Building the Kantorovich potential of three electrons on 6 sites of a honeycomb lattice

A finite lattice model has three electrons, at most one per site. Along two unit vectors at 60°, the sites are A (2,0), B (2,1), C (0,2), D (1,2), E (1,3), F (0,4):

    A
     B
  C D
     E
    F

The screened pair energy 200 exp(−r/2)/r is rounded to w = 121, 49, 37, 20, 10 at squared distances r² = 1, 3, 4, 7, 12. The mean occupations are ρ = A 0.95, B 0.3, C 0.15, D 0.35, E 0.95, F 0.3. A plan is a mixture of configurations (lists of occupied sites) with these means, and V is the least mean repulsion of any plan. No quantum state with these occupations has less.

The pair energies are
    B  C   D   E   F
A 121 37  49  20  10
B     49 121  49  20
C        121  49  37
D            121  49
E                121

Given any potential u on the sites, call a configuration's repulsion minus its sum of u its net energy. If c is the lowest of the 20 net energies, averaging gives V ≥ c + Σ u_i ρ_i. Start from u = 0. The lowest configuration is ACF, so V ≥ c = 37 + 10 + 37 = 84.

If every lowest configuration has at most k electrons in a set S, but ρ(S) > k, raising u on S by δ gains δ(ρ(S) − k), until a fuller configuration ties. Each step scans many sets for an S with a large gain. It lists the configurations that are lowest, then one that ties with them soonest and its present net energy.
1. S = BDE has ρ = 1.6 but gets none from ACF. ACE has 1 there, at 106, so δ = 22. Now u = (0, 22, 0, 22, 22, 0), c = 84, V ≥ 119.2.
2. S = ABDE has ρ = 2.55 but gets at most 2 from ACE, ACF, BCF. ABE has 3 there, at 190 − 22 − 22 = 146, so δ = 62. Now u = (62, 84, 0, 84, 84, 0), c = −40, V ≥ 153.3.
3. S = EF has ρ = 1.25 but gets 1 from ABE, ACE, ADE. AEF has 2 there, at 151 − 62 − 84 = 5, so δ = 45. Now u = (62, 84, 0, 84, 129, 45), c = −85, V ≥ 164.55.
4. S = BCDEF has ρ = 2.05 but gets 2 from ABE, ACE, ADE, AEF. BEF has 3 there, at 190 − 84 − 129 − 45 = −68, so δ = 17. Now u = (62, 101, 17, 101, 146, 62), c = −119, V ≥ 165.4.
5. S = ABCDF has ρ = 2.05 but gets 2 from ABE, ACE, ADE, AEF, BEF. ADF has 3 there, at 108 − 62 − 101 − 62 = −117, so δ = 2. Now u = (64, 103, 19, 103, 146, 64), c = −123, V ≥ 165.5.

The lowest configurations can now be mixed into ρ, and such a plan attains the bound:
probability | configuration | repulsion | sum of u
0.3 | ADE | 49 + 20 + 121 = 190 | 313
0.25 | ABE | 121 + 20 + 49 = 190 | 313
0.2 | AEF | 20 + 10 + 121 = 151 | 274
0.15 | ACE | 37 + 20 + 49 = 106 | 229
0.05 | ADF | 49 + 10 + 49 = 108 | 231
0.05 | BEF | 49 + 20 + 121 = 190 | 313
Hence V = 0.3·190 + 0.25·190 + 0.2·151 + 0.15·106 + 0.05·108 + 0.05·190 = 165.5, which is 36.99 below the mean field, Σ_{i<j} w_ij ρ_i ρ_j ≈ 202.49. Relative to that 36.99, the gap was 220% initially, 125% after step 1, 2.6% after step 3 and 0.27% after step 4.

Since c doesn't depend on ρ, the same u is a tangent bound for every other density:
charge moved | tangent bound | exact | an optimal plan
0.05 from F to E | 165.5 + 0.05·82 = 169.6 | 169.6 | 0.35 ADE + 0.25 ABE + 0.2 AEF + 0.15 ACE + 0.05 BEF
0.1 from C to F | 165.5 + 0.1·45 = 170 | 170 | 0.3 ADE + 0.3 AEF + 0.25 ABE + 0.05 ACE + 0.05 ADF + 0.05 BEF
0.3 from B to F | 165.5 − 0.3·39 = 153.8 | 158.85 | 0.5 AEF + 0.3 ADE + 0.1 ACE + 0.05 ADF + 0.05 CEF
0.45 from A to B | 165.5 + 0.45·39 = 183.05 | 188.6 | 0.25 ABE + 0.25 ADE + 0.25 BEF + 0.15 BCE + 0.05 BDE + 0.05 BDF